When do the charges 1 and −1 bind the state (0,0,0)?

An electron in ℝ³ has H = −½Δ − 1/r_A + 1/r_B in atomic units, with A and B fixed R apart. In ξ = (r_A+r_B)/R and η = (r_B−r_A)/R, that state has axial angular momentum m = 0, no node in ξ and no node in η. We enclose the critical distance R* beyond which its energy E is negative.

Bounds are rounded outwards (lower ones down, upper ones up). Gaps and percentages come from the printed bounds, and the last table's shares are rounded down.

Far apart it is A's n = 1 parabolic state with n₁ = 0 and n₂ = 0, and E ≈ −1/2 + 1/R, whose first two terms cancel at R = 2. By scaling, a level once bound stays so as R grows. At zero energy, 2r_Ar_B·H splits into X = −∂(ξ²−1)∂ and Y = −∂(1−η²)∂ − 2Rη. X is the hyperbolic plane's Laplacian, with the spectrum [¼, ∞). So there are infinitely many levels with no η node if Y's lowest eigenvalue β is under −¼, and none otherwise.
On series Σ (2l+1)uₗPₗ(η) of Legendre polynomials, Y has the form Σ [(2l+1)(l²+l−2R)uₗ² + 2R(l+1)(uₗ−uₗ₊₁)²]. Dropping squares lowers every eigenvalue, setting coefficients to zero raises it, and the negative pivots of Gaussian elimination count a form's negative eigenvalues. Forms are shown rounded, but their pivots come from the exact ones.

Take R = 0.63, and drop the squares that reach l ≥ 3. Y + 0.25 leaves a tail ≥ 10.9 and this matrix:
l | diagonal | to l+1 | pivot
0 | 0.25 | −1.26 | 0.250
1 | 6.75 | −2.52 | 0.400
2 | 27.47 | – | 11.6
With no negative pivot, β ≥ −0.25, so R* ≥ 0.63.

Take R = 0.65, and zero the coefficients with l ≥ 3. Y + 0.25 leaves this matrix:
l | diagonal | to l+1 | pivot
0 | 0.25 | −1.3 | 0.250
1 | 6.75 | −2.6 | −0.0100
2 | 31.25 | – | 707
With one negative pivot, β < −0.25, so R* < 0.65.

With R tuned, longer cuts close in on R*:
Legendre terms | R* ≥ | R* < | gap/R* | time
2 | 0.536 | 0.650 | 18% | 1 ms
3 | 0.6379 | 0.6394 | 0.23% | 1 ms
4 | 0.6393114 | 0.6393150 | 0.00056% | 1 ms
5 | 0.639314873 | 0.639314878 | 7.8×10⁻⁷% | 1 ms
The estimate 2 was 213% too large. Only the dipole moment matters, so for any pair ±q its critical value is between 1.624 and 1.625 debye, at 2.541746 debye to the atomic unit.

Past 0.639, separation at E < 0 encloses the energy:
R | E | share of −1/2, at least | large-R series
1.3 | [−0.0141, −0.0140] | 2.8% | 0.269
1.9 | [−0.0764, −0.0763] | 15% | 0.0263
3.2 | [−0.207, −0.206] | 41% | −0.188